Ground-state conditions on ⟨ZZ⟩ for the transverse-field Ising ferromagnet on the Lieb lattice, h = 1.5

Spins 1/2 with Pauli matrices X, Y, Z sit on the infinite Lieb lattice (a square lattice with an extra site on every bond). Its 2D cell has three sites (A, B1, B2), and B1(0,1) is B1 shifted by (0,1) cells. Each cell's four bonds are equivalent, with J = −1: A–B1, A–B1(0,1), A–B2, A–B2(1,0).
H = Σ J ZᵢZⱼ − h Σ Xᵢ counts each bond once, with h = 1.5. Bound z, the mean of ⟨ZZ⟩ over the bonds, from both sides, for every periodic state that has the least energy per site, e.

Bounds and ranges are rounded outwards (lower ends down, upper ends up). Widths and percentages come from the printed numbers.

Let z be the mean of ⟨ZZ⟩ over the bonds and x(A), x(B) those of ⟨X⟩ over each letter's sites. Then e = −(4/3)z − 0.5 x(A) − x(B). A ground state is stationary, ⟨[H, O]⟩ = 0 for any local O. It is also stable, ⟨P†[H, P]⟩ ≥ 0, as no local operator P can lower its energy (Bratteli–Kishimoto–Robinson). Both conditions are linear in the state, so they survive averaging over symmetries.

Call A site 0 and its neighbours B1, B2, B1(0,1), B2(1,0) sites 1 to 4. Then
  [H, Z₀]/2i = 1.5 Y₀
  [H, Y₀]/2i = −1.5 Z₀ + X₀Z₁ + X₀Z₂ + X₀Z₃ + X₀Z₄
For P = aZ₀ + ibY₀, stability reads a²(1.5 x(A)) + 2ab(1.5) + b²(1.5 x(A) + 4z) ≥ 0 for all real a and b. So x(A) > 0 and, since |⟨ZZ⟩| ≤ 1, the determinant gives 1.5 x(A)² + 4x(A) ≥ 1.5. That alone proves x(A) ≥ 0.333.
Stationarity of Y₀Z₁, with equivalent strings merged, is
  x(A) + 1.5 ⟨Y₀Y₁⟩ − 1.5 z + 2⟨X₀Z₁Z₂⟩ + ⟨X₀Z₁Z₃⟩ = 0.

Any state bounds e from above. These repeat a unit along the given cell vectors, perhaps with commuting or disjoint gates on top, so that interval arithmetic can evaluate them on the infinite lattice.
optimized unit | repeated by | e ≤
three unentangled spins | (1,0) (0,1) | −1.7800
three spins with 4 commuting gates exp(−iθSᶻSᶻ), one a bond, in local axes | (1,0) (0,1) | −1.7944
one 12-site cluster | (2,0) (0,2) | −1.7915
one 12-site cluster joined by three 4-site gates | (2,0) (1,−2) | −1.7970

The matrix ⟨P†Q⟩ over any list of operators is positive semidefinite in every state. A ground state averaged over symmetries keeps its energy, so entries can be equated under translations and 8 point operations, and many vanish or coincide by spin symmetries and time reversal. Optimizing over the remaining entries, or moments, is a semidefinite program, whose dual certificate is verified in interval arithmetic. Lists are centred on A and B1, with 1 included, and reach is the sum of an operator's sites' distances from the centre, in bonds. This positivity uses X, Y, Z to reach 5 (147+123); H's own bond strings to reach 5 (20+14); other Pauli strings on bonds to reach 3 (64+64); products of spins two steps apart to reach 2 (90+63). Stability uses X, Y, Z to reach 3 (63+45); bond strings to reach 1 (36+18). The equations come from those short products O of two listed operators whose commutator needs no new moment. Each row minimizes and maximizes z, and also e where no trial energy is assumed.
row | constraints | moments | equations | z | width, of the possible 2 | e | seconds for z
1 | positivity, and e at most the unentangled state's | 1308 | 0 | 0.449 to 0.782 | 17% | ≥ −1.8034 | 4
2 | positivity, and e at most the best trial state's | 1308 | 0 | 0.542 to 0.717 | 8.8% | ≥ −1.8034 | 5
3 | positivity and stationarity, with no trial state | 1308 | 71 | −0.736 to 0.736 | 74% | −1.8025 to 1.8025 | 4
4 | row 3, and stability for P on one site | 1308 | 71 | 0.229 to 0.693 | 23% | −1.8024 to −1.5344 | 6
5 | row 3, and stability for sums of one-site operators | 1308 | 71 | 0.292 to 0.673 | 19% | −1.8024 to −1.6190 | 6
6 | row 5, with bond strings in those sums | 1406 | 113 | 0.342 to 0.652 | 16% | −1.8024 to −1.7136 | 9
7 | row 6 without stationarity | 1406 | 0 | 0.328 to 0.659 | 17% | −1.8034 to −1.7051 | 8
8 | row 6, and e at most the best trial state's | 1406 | 113 | 0.600 to 0.652 | 2.6% | ≥ −1.8024 | 8
9 | row 8 with longer lists | 3476 | 286 | 0.611 to 0.648 | 1.9% | ≥ −1.8006 | 62

Row 9 takes H's own bond strings to reach 7 (32+32); other Pauli strings on bonds to reach 5 (160+112); three-spin products to reach 2 (162+27) for positivity and X, Y, Z to reach 4 (87+93) for stability. The trial energy alone (row 2) leaves a window of 0.175, stability and stationarity alone (row 6) leave 0.31, and together (row 8) they leave 0.052. With no wavefunction at all, the conditions prove e ≤ −1.7136, which is weaker than even the unentangled state.

The rows' certificates aren't printed. Row 9 gives the best lower bound on e, and a trial state the best upper one. So −1.8006 ≤ e ≤ −1.7970, which is 0.0170 to 0.0206 below the unentangled state's −1.7800. Quantum Monte Carlo on 972 sites at temperature 1/10 gives an uncertified −1.7973 ± 0.0003.
The result is 0.611 ≤ z ≤ 0.648, from row 9. The unentangled state has 0.690, which is ruled out, and the best trial state has 0.646. Row 8 also bounds other symmetry-averaged means:
mean | proved range
x(A) | 0.504 to 0.560
x(B) | 0.678 to 0.717
ZZ on A–A(1,0) (2 steps apart) | 0.629 to 0.719
ZZ on A–B1(1,0) (3 steps apart) | 0.520 to 0.614
ZZ on A–B1(0,−1) (3 steps apart) | 0.507 to 0.616
ZZ on A–A(1,1) (4 steps apart) | 0.590 to 0.723

At other fields, row 6 needs no trial state to give:
h | z | e | width of e's range, relative to its lower end
0.5 | 0.417 to 0.962 | −1.3853 to −0.8595 | 38%
1 | 0.411 to 0.848 | −1.5406 to −1.2766 | 17%
2 | 0.268 to 0.375 | −2.1809 to −2.1684 | 0.57%
2.5 | 0.212 to 0.222 | −2.6383 to −2.6367 | 0.061%
3.5 | 0.147 to 0.148 | −3.5969 to −3.5966 | 0.0083%